Second-order bounds on the dipole moment μ_z of [CH₂CHCHCHCHCHCH₂]⁺

C₇H₉⁺ is the planar all-trans zigzag CH₂–CH–CH–CH–CH–CH–CH₂, numbered 1 to 7 in that order. Its chain bonds lie in the yz plane at ±30° to +y, with the even atoms towards +z, and all its angles are 120°. Its bonds, and their symmetric copies, are C1–C2 = 1.36, C2–C3 = 1.43, C3–C4 = 1.40 and C–H = 1.09 Å. Ĥ is the Coulomb Hamiltonian of 6 π electrons (44 more are frozen) in 7 orbitals: π₁² π₂² π₃² of Hartree–Fock (RHF) in cc-pVDZ, and the 4 virtual π combinations closest to the STO-3G space. Its rounded integrals define a finite-basis problem, not the continuum one. Energies are in Eh, with totals counted from E(RHF) = −270.042 Eh. The Fock levels are π₁ −0.650 (27% on C4), π₂ −0.584 (26% each on C2 and C6), π₃ −0.491 (28% on C4), π₄ −0.110 (32% each on C3 and C5), π₅ 0.050, π₆ 0.163 (24% each on C2 and C6) and π₇ 0.228 (22% on C4). Percentages are uncertified weights of orbitals on atoms and, below, of vectors in excitations i → a of the RHF determinant (only the largest are listed).

ψ is the lowest of 254 ¹A₁ states (in C₂v), and A is the dipole moment μ_z, Σqz over all charges q, about the centre of nuclear charge (in D). Operators are projected on these states. Enclose ⟨A⟩ in ψ with a width quadratic in the error of the trial states φ: configuration interaction truncated by excitation rank. A sharp floor under the second level may be used. Bounds are rounded outwards. Widths are taken from the printed bounds; other table entries, intermediate steps and diagnostics use unrounded values.

As exceptions, shares of the width and ratios quoted in the text come from the printed numbers. The bound s on the sine of φ's angle to ψ is rounded up.

The one-electron matrix of A has the rounded eigenvalues −2.03, −1.98, −1.82, 1.25, 1.3, 1.48, 1.55, and the frozen electrons add 0.98. Filling the unrounded ones from either end with 3 pairs gives A₋ = −10.7 ≤ A ≤ A₊ = 9.7. The second ¹A₁ level (43% π₂ → π₄), rounded down, is β = 0.171. A verified Cholesky factorization of Ĥ − β plus a rank-one term proves that only ψ lies below it (this step needs the whole matrix, and is not timed below). Let E and a be the means in φ, r = (Ĥ − E)φ, σ = ‖r‖ and f = (A − a)φ. By Temple and Eckart, the sine of φ's angle to ψ is at most s = σ/√(σ² + (β − E)²).

For x ⊥ φ, subtracting [Ĥ, |x⟩⟨φ| − |φ⟩⟨x|] from A leaves ⟨A⟩ unchanged since ψ is an eigenstate (the hypervirial theorem). In φ, the mean becomes a′ = a − 2⟨r, x⟩ and the spread ρ = ‖f − Kx‖, where K is Ĥ − E projected off φ. Splitting ψ along and across φ then puts ⟨A⟩ between a′ ∓ 2sρ + s²(A∓ − a′ ∓ 2σ‖x‖), and solving Kx ≈ f removes the term linear in s.

CISDTQ has E = −0.0677 and σ = 0.01146, so s = 0.01146/√(0.01146² + 0.2387²) ≈ 0.0480. It has a = −0.8889, ‖f‖ = 3.606 and ⟨r, f⟩ = −0.000195. On f, K has mean 0.51265 and root mean square 0.53180, so the best multiple is x = (0.51265/0.53180²) f = 1.81 f, with ρ = 3.606×√(1 − (0.51265/0.53180)²) ≈ 0.959. With x minimizing ρ among m vectors f, Kf, …:
m | ms | ρ | ‖x‖ | a′ | 2sρ | lower | upper
0 | – | 3.61 | 0 | −0.8889 | 0.346 | −1.26 | −0.51
1 | 0.3 | 0.959 | 6.54 | −0.8882 | 0.0920 | −1.01 | −0.77
2 | 0.9 | 0.430 | 7.47 | −0.8860 | 0.0413 | −0.96 | −0.82
4 | 1 | 0.172 | 7.88 | −0.8868 | 0.0165 | −0.927 | −0.845
8 | 2 | 0.0174 | 8.04 | −0.8869 | 0.00167 | −0.912 | −0.860
16 | 3 | 0.000123 | 8.04 | −0.8869 | 1.18×10⁻⁵ | −0.910 | −0.862

At m = 8 the bounds are −0.8869 − 0.00167 − 0.00230×(9.81 + 0.18) and −0.8869 + 0.00167 + 0.00230×(10.59 + 0.18). The two terms in ρ are then 6.4% of the width, against 92% at m = 0. The last x is 37% π₃ → π₅, 24% π₂ → π₆ and 19% π₁ → π₇, and its largest contributions to a′ − a are 0.00044 (π₁² π₂² π₃ → π₄ π₅² π₆ π₇), 0.00038 (π₁² π₂² π₃² → π₄² π₅² π₆²) and 0.00029 (π₁² π₂ π₃² → π₄ π₅ π₆² π₇).

Diagonalization gives −0.887, from which these errors are counted. Each row uses the first m within 15% of its best width (before clipping to A's range), and the last column divides its width by 0.489, the distance from RHF's −1.376 to the uncertified true −0.887 (A₋ or A₊ marks a bound no better than that):
φ | dimension | σ | s | error of a | of the last a′ | width at m = 0 | m used | lower | upper | relative width
RHF | 1 | 0.230 | 0.802 | −0.49 | 0.075 | 20 | 2 | A₋ | A₊ | 42
CISD | 49 | 0.0739 | 0.301 | −0.083 | −0.0047 | 6.3 | 4 | −2.1 | 0.4 | 5.1
CISDT | 131 | 0.0693 | 0.283 | −0.046 | −0.0043 | 5.8 | 4 | −1.9 | 0.2 | 4.3
CISDTQ | 218 | 0.0115 | 0.0480 | −0.0021 | −6.9×10⁻⁵ | 0.75 | 8 | −0.912 | −0.860 | 0.11
CISDTQ5 | 248 | 0.00923 | 0.0387 | −0.00075 | −4.6×10⁻⁵ | 0.60 | 8 | −0.904 | −0.869 | 0.072

From CISD to CISDTQ5, s falls 7.8-fold, the plain width 10-fold and the corrected one 71-fold. The RHF value, −1.3765, is first excluded by CISDTQ, and CISDTQ5 proves that correlation in this space raises ⟨A⟩ by 0.472 to 0.508 D. ⟨A⟩ is negative, as CISDTQ is the first to prove. Of the uncertified shift, 0.489, changes of occupation (chiefly π₁ −0.043, π₂ −0.060, π₃ −0.080, π₄ +0.062 and π₅ +0.058) supply 0.147. The other 0.342 is off-diagonal, A_pq times the density matrix, with its largest terms from π₃–π₅ (2×1.52×0.0620 ≈ 0.19), π₂–π₆ (2×1.68×0.0275 ≈ 0.092) and π₁–π₇ (2×1.77×0.0186 ≈ 0.066).

Changing C2–C3 from 1.43 Å, with new orbitals, CISDTQ5 gives:
C2–C3 | RHF | range | s | m | ρ | a′ | lower | upper
1.30 Å | −1.37 | [−10.7, 9.4] | 0.037 | 8 | 0.027 | −0.830 | −0.846 | −0.814
1.60 Å | −1.41 | [−10.7, 10.4] | 0.043 | 8 | 0.013 | −0.966 | −0.985 | −0.943
1.70 Å | −1.41 | [−10.6, 10.9] | 0.046 | 8 | 0.012 | −0.991 | −1.013 | −0.964

So ⟨A⟩ falls at each step up to 1.60 Å.